The mixture A₂B in a three-dimensional trap, with Gaussian forces

Two bosons A of mass 2 and one particle B of mass 1 move in ℝ³, each with p²/2m + ½mx² (ħ = ω = 1). A pair at distance r has V = −0.5 exp(−r²) for AA and V = −2 exp(−r²) for AB. E is the ground-state energy.

Bounds, including those on the pairs' levels, are rounded outwards (lower ones down, upper ones up). The gap and percentages come from the printed numbers.

The total mass is 4 + 1 = 5. Post's identity makes H − 3/2 a sum of pair terms ½wp² + ½kr² + V, with k = mm′/5 and w = (m + m′)²/(5mm′). Bazley's projection certifies their levels.
pair | number | k | w | √(wk) | first order | level ≥
AA | 1 | 4/5 | 4/5 | 0.8000 | 1.2000 − 0.1768 | 1.0145
AB | 2 | 2/5 | 9/10 | 0.6000 | 0.9000 − 0.5060 | 0.2364
So E ≥ 1.5 + 1.0145 + 2 × 0.2364 = 2.9873.

The internal kinetic energy of A₂ can be reshared, since any normalized mix of pᵢ − P/N, pⱼ − P′/N′ and two species' relative momentum is conjugate to r, with P and P′ their total momenta. A share s from N bosons of total mass M gives like pairs w = 4s/M, and n unlike pairs √w = Σ√(s(N − 1)²/Mn) + √((M + M′)²/5MM′n). A gives 0.64 (was 4/5) to AA and 0.36 (was 1/5) to AB (0.18 s to optimize).
pair | w, rounded down | √(wk) | first order | level ≥
AA | 0.64 × 1 ≥ 0.64000 | 0.7155 | 1.0733 − 0.1918 | 0.8716
AB | [√(0.36 × 1/8) + √(5/8)]² ≥ 1.0054 | 0.63416 | 0.9512 − 0.4811 | 0.3249
Now E ≥ 1.5 + 0.8716 + 2 × 0.3249 = 3.0214.

From above take exp(−½Σar²), with a = 0.93 for AA and 0.69 for AB. A pair has ⟨r²⟩ = (3/2)R and ⟨exp(−r²)⟩ = (1 + R)^(−3/2), where R is its resistance in a network of conductances a. Modes within A have stiffness 2 × 0.93 + 1 × 0.69 = 2.55. Energies are rounded up.
pair | R | (3/4)a(1/m + 1/m′) | (3/4)kR | ⟨V⟩ | all such pairs
AA | 2/2.55 ≈ 0.784314 | 0.69750 | 0.47059 | −0.20977 | 0.95832
AB | (1/2)/2.55 + 1/1.380 ≈ 0.92072 | 0.77625 | 0.27622 | −0.75133 | 0.60228
With the centre of mass, E ≤ 3.0606.

So 3.0214 ≤ E ≤ 3.0606. The gap 0.0392 is 2.3% of the trial state's Σ|⟨V⟩| = 1.71, and resharing closed 47% of Post's. Gaussians of the unrounded widths overshoot the reshared levels by totals of 0.0012 for AA and 0.0380 for AB, leaving under 0.0001 for the trial state's extra kinetic energy and rounding.

Changing only AB gives:
V for AB | A's share to AB | Post | reshared | upper
2 exp(−r²) | 0.1 | 5.065 | 5.081 | 5.172
−exp(−r²) | 0.25 | 3.729 | 3.733 | 3.750
−4 exp(−r²) | 0.54 | 1.098 | 1.276 | 1.346